One electron on the bare nuclei of C₂H₃F₃S (SMILES CSC(F)(F)F)

The 9 nuclei of C₂H₃F₃S are fixed by this idealized Z-matrix, in bohr and degrees:
C1
S2 C1 3.4
C3 S2 3.4 C1 98
F4 C3 2.55 S2 111 C1 −60
F5 C3 2.55 S2 111 C1 180
F6 C3 2.55 S2 111 C1 60
H7 C1 2.05 S2 109 C3 180
H8 C1 2.05 S2 111 C3 60
H9 C1 2.05 S2 111 C3 −60
One nonrelativistic electron in ℝ³ has H = −½Δ − Σ Zᵢ/rᵢ in atomic units. We enclose the deepest levels of this ion, C₂H₃F₃S⁵⁷⁺.

Bounds are rounded outwards (lower ones down, upper ones up). Percentages come from the printed numbers.

Near a nucleus Z, the other 8 attract by Φ + U₁ + U₂ + …, where the multipole Uₗ has the angular mean square (Mₗrˡ)²/(2l+1), so M₁ is the field. Its 1s level should be near e = −Z²/2 − Φ. Distances are shown rounded, but all sums use them unrounded.
S2: Φ = 2×6/3.4 + 3×9/4.93 + 1/4.51 + 2×1/4.56 ≈ 9.670, so e ≈ −137.670. The fields, 0.52 from C1, 0.52 from C3, 0.37 from F4, 0.37 from F5 and 4 more, combine to M₁ = 1.54; M₂ = 0.267 and M₃ = 0.084.
F4 and F6: Φ = 6/5.65 + 16/4.93 + 6/2.55 + 2×9/4.12 + 1/7.55 + 1/4.99 + 1/6.21 ≈ 11.522, so e ≈ −52.022. The fields at F4, 0.92 from C3, 0.66 from S2, 0.53 from F5, 0.53 from F6 and 4 more, combine to M₁ = 2.41; M₂ = 0.525 and M₃ = 0.146.
F5: Φ = 6/7.48 + 16/4.93 + 6/2.55 + 2×9/4.12 + 1/9.16 + 2×1/7.87 ≈ 11.131, so e ≈ −51.631. The fields, 0.92 from C3, 0.66 from S2, 0.53 from F4, 0.53 from F6 and 4 more, combine to M₁ = 2.43; M₂ = 0.553 and M₃ = 0.151.

Cutting space into disjoint balls and their exterior, with Neumann conditions, lowers every level. For a nucleus alone in a ball of radius d, the slopes of hydrogen's regular s and p solutions at Zd give floors, in units of Z²: S (d = 0.9) has its first two levels above −0.501×256 and −0.127×256; F (d = 1) has its first two levels above −0.501×81 and −0.149×81; C (d = 0.7) has no level under −0.522×36; H (d = 0.6) has no level under −2.557. In S2's ball the others attract by at most Σ Z/(distance − 0.9) ≈ 2×6/2.5 + 3×9/4.03 + 1/3.61 + 2×1/3.66, which rounds up to 12.4. The exterior's potential is harmonic, so it is lowest on some ball's surface. For each ball, here are that attraction, the floors under its first two levels, and the floor under the potential on its surface.
ball | others | first | second | surface
C1 | 14.5 | −33.3 | – | −23.1
S2 | 12.4 | −140.7 | −45.0 | −30.2
C3 | 22.5 | −41.3 | – | −31.1
F4, F6 | 15.6 | −56.2 | −27.7 | −24.6
F5 | 15.1 | −55.7 | −27.2 | −24.1
H8 (the worst H) | 15.1 | −17.7 | – | −16.8
So at most 4 levels lie under ρ = −45, set by S2's second level, and the ground energy is at least −140.7, against −1682 for the united atom. The balls tried give no ρ a full hartree above the 1s levels of C, so those aren't enclosed.

With that count, Temple's lower bound lies about σ²/(−45 − e) under the energy of a trial function with variance σ². A plain 1s has σ² ≈ M₁²/Z² + 9M₂²/2Z⁴ + 45M₃²/Z⁶. The factor 1 + Σ Uₗ(1/(lZ²) + r/((l+1)Z)), over l ≤ L, cancels those multipoles and gains about 9M₁²/4Z⁴ + 15M₂²/2Z⁶ + 525M₃²/8Z⁸.
S2: σ² ≈ 1.54²/256 + 0.267²/14564 + 0.084²/372827 ≈ 0.0093, and with every remainder bounded it is at most 0.0093, costing 0.0093/92.7 = 0.00010. Polarizing gains 8.1×10⁻⁵ + 3.2×10⁻⁸ + 1.1×10⁻¹⁰, and leaves σ² ≤ 5.4×10⁻⁶, 6.9×10⁻⁸, 4.8×10⁻⁸ for L = 1, 2, 3.
F4 and F6: σ² ≈ 2.41²/81 + 0.525²/1458 + 0.146²/11810 ≈ 0.072, and with every remainder bounded it is at most 0.072, costing 0.072/7.02 = 0.010. Polarizing gains 0.0020 + 3.9×10⁻⁶ + 3.2×10⁻⁸, and leaves σ² ≤ 0.00032, 3.3×10⁻⁵, 3.0×10⁻⁵ for L = 1, 2, 3.
F5: σ² ≈ 2.43²/81 + 0.553²/1458 + 0.151²/11810 ≈ 0.073, and with every remainder bounded it is at most 0.074, costing 0.074/6.63 = 0.011. Polarizing gains 0.0020 + 4.3×10⁻⁶ + 3.5×10⁻⁸, and leaves σ² ≤ 0.00035, 3.4×10⁻⁵, 3.1×10⁻⁵ for L = 1, 2, 3.

Lehmann's method treats the 4 functions together: if (H−λ)(H−ρ) is negative on the span of m of them, m levels lie between λ and ρ. Terms between sites are bounded by Cauchy–Schwarz. This and Ritz's upper bounds take 0.4 s of interval arithmetic. The table has each level's enclosure without polarization, its widths before rounding as L grows, and the best enclosure.
level | near | L=0 | widths at L=1, 2, 3 | best | width/Φ
1 | S2 | [−137.67030, −137.67019] | 6×10⁻⁸, 7×10⁻¹⁰, 5×10⁻¹⁰ | [−137.670272309, −137.670272307] | 2×10⁻⁸%
2 | F4/F6 | [−52.032, −52.021] | 4×10⁻⁵, 4×10⁻⁶, 4×10⁻⁶ | [−52.023518, −52.023514] | 3×10⁻⁵%
3 | F4/F6 | [−52.032, −52.021] | 4×10⁻⁵, 4×10⁻⁶, 4×10⁻⁶ | [−52.023518, −52.023514] | 3×10⁻⁵%
4 | F5 | [−51.643, −51.631] | 5×10⁻⁵, 4×10⁻⁶, 4×10⁻⁶ | [−51.633070, −51.633065] | 4×10⁻⁵%

F4 and F6, 4.12 apart, have an element of H − e of at most 2×10⁻⁹ between their functions. Levels 2 and 3 aren't resolved, and differ by at most 4.0×10⁻⁶. The F levels spread over at least 0.390, from F4/F6 up to F5. To more digits F5's e is in [−51.6310323, −51.6310322], so level 4 lies between 0.00203 and 0.00204 below it. The balls' −140.7 was 2.2% too low.